The vertical singlet–triplet gap of FCHCHCHCHCHO, by partitioning

C₅H₅FO is the planar all-trans zigzag F–CH–CH–CH–CH–CH–O, numbered 1 to 7 in that order. Its chain bonds lie in the yz plane at ±30° to +y, with the even atoms towards +z, and all its angles are 120°. It has F1–C2 = 1.33, C2–C3 = 1.35, C3–C4 = 1.45, C4–C5 = 1.36, C5–C6 = 1.47, C6–O7 = 1.22 and C–H = 1.09 Å. Ĥ is the Coulomb Hamiltonian of 8 π electrons (44 more are frozen) in 7 orbitals: π₁² π₂² π₃² π₄² of Hartree–Fock (RHF) in cc-pVDZ, and the 3 virtual π combinations closest to the STO-3G space. Its rounded integrals define a finite-basis problem, not the continuum one. Energies are in mEh, with totals counted from E(RHF) = −366.521 Eh. The Fock levels are π₁ −710 (87% on F1), π₂ −535 (45% on O7), π₃ −461 (32% on C3), π₄ −337 (31% on C5), π₅ 135 (25% on C4), π₆ 276 (30% on C6) and π₇ 378. Percentages are uncertified weights of orbitals on atoms and, below, of vectors in excitations i → a of the RHF determinant (only the largest are listed). The active orbitals are then relaxed to minimize the mean energy of the two states below (CASSCF), and keep their names.

Bound G = E(triplet) − E(singlet) between the lowest states of each spin in these orbitals (labels in Cs), from growing sets of perturbatively selected configurations. Bounds are rounded outwards. Widths are taken from the printed bounds; other table entries, intermediate steps and diagnostics use unrounded values.

As an exception, the bounds on G come from the printed bounds on the two energies. The Ritz bound U is rounded up.

Each set starts from the heaviest configuration in its spin's lowest state, as found by an untimed diagonalization. The kept configurations give a Ritz bound U, with residual r. Replacing Ĥ's block among the others by anything smaller gives a lower bound, as a small Schur complement. Two choices are a flat floor q, and a scaled diagonal U + κ(D − U), with D each configuration's mean energy. The best q and κ are found from that whole block, and proved by Cholesky factorizations. For small r, the scaled bound is usually about U − e₂/κ, where e₂ = Σr²/(D − U) is the second-order correction.

The singlet (490 ¹A′ states) starts from RHF's occupations. Its largest second-order terms are 9.14 (π₄² → π₅²), 5.79 (π₃ π₄ → π₅ π₆) and 4.37 (π₃² → π₅²). With a residual norm of 250.43 and q = 150, the flat bound is 76.97 − √(73.03² + 250.43²) ≈ −183.9.
kept | ms | U | ‖r‖ | q | flat bound | e₂ | κ | scaled bound | state that limits κ
1 | 90 | 4.0 | 250 | 150 | −183.9 | 67.8 | 0.22 | −161.9 | 24% π₄² → π₅²
5 | 82 | −16.4 | 236 | 204 | −171.8 | 53.4 | 0.32 | −142.2 | 17% π₂ π₄ → π₅²
15 | 81 | −40.5 | 206 | 218 | −173.2 | 36.6 | 0.40 | −127.9 | 19% π₂ π₄ → π₅²
44 | 80 | −76.6 | 106 | 356 | −106.8 | 7.31 | 0.49 | −93.2 | 10% π₂ π₃ π₄ → π₅² π₆
104 | 92 | −84.4 | 53.1 | 534 | −90.2 | 1.62 | 0.54 | −88.0 | 6.6% π₂ π₄² → π₅² π₆
222 | 160 | −86.18 | 19.9 | 596 | −86.86 | 0.174 | 0.64 | −86.48 | 11% π₁ π₃² → π₅² π₇
With 104 kept, the scaled bound is 1.6 under the uncertified −86.385, and the flat one 3.8. Plain U − e₂ is no bound: with 1 kept it gives −63.8, above that −86.385.

The triplet (588 ³A′ states) starts from π₄ → π₅. Left outside is a state that is 45% π₃ → π₅, too low for a useful κ. With a residual norm of 239.60 and q = 100, the flat bound is 123.05 − √(23.05² + 239.60²) ≈ −117.7.
kept | ms | U | ‖r‖ | q | flat bound | e₂ | κ | scaled bound | state that limits κ
1 | 73 | 146.1 | 240 | 100 | −117.7 | – | – | – | 45% π₃ → π₅
5 | 140 | 115.6 | 230 | 192 | −86.5 | 70.2 | 0.18 | −59.3 | 34% π₂ → π₅
24 | 120 | 73.3 | 190 | 235 | −70.6 | 36.4 | 0.37 | −17.7 | 40% π₂ → π₅
50 | 140 | 51.9 | 150 | 470 | −8.3 | 20.0 | 0.50 | 7.6 | 9.0% π₂ π₃ → π₆²
121 | 190 | 32.1 | 78.8 | 697 | 21.2 | 4.19 | 0.58 | 23.9 | 6.7% π₁ π₃ π₄ → π₅² π₆
265 | 390 | 27.18 | 26.7 | 774 | 26.03 | 0.381 | 0.62 | 26.49 | 8.5% π₁ π₂ π₃ π₄ → π₅² π₆ π₇
With 121 kept, the scaled bound is 2.8 under the uncertified 26.724, and the flat one 5.5. Plain U − e₂ is no bound: with 5 kept it gives 45.4, above that 26.724. Ignoring the signs outside the kept 121, as Gershgorin's discs do, would cut κ from 0.58 to −0.69.

Row by row, with the better lower bound, G lies in [−121.7, 308.0], [−42.9, 257.8], [22.8, 201.2], [84.2, 145.1], [108.3, 120.1] and [112.67, 113.66]. The last is [3.065, 3.093] eV, with a width of 0.88% of the uncertified |G| = 113.1 mEh. In this space the singlet is lower, as row 3 is the first to show.

Varying F1–C2, with new orbitals and about 45% kept:
F1–C2 | singlet | energy | triplet | energy | G
1.20 Å | ¹A′, 87% RHF's occupations | [−69.26, −69.00] | ³A′, 74% π₄ → π₅ | [45.01, 45.54] | [114.01, 114.80]
1.33 Å | ¹A′, 86% RHF's occupations | [−86.48, −86.18] | ³A′, 75% π₄ → π₅ | [26.49, 27.18] | [112.67, 113.66]
1.50 Å | ¹A′, 86% RHF's occupations | [−66.75, −66.43] | ³A′, 75% π₄ → π₅ | [45.76, 46.49] | [112.19, 113.24]
1.60 Å | ¹A′, 86% RHF's occupations | [−45.71, −45.43] | ³A′, 75% π₄ → π₅ | [66.70, 67.44] | [112.13, 113.15]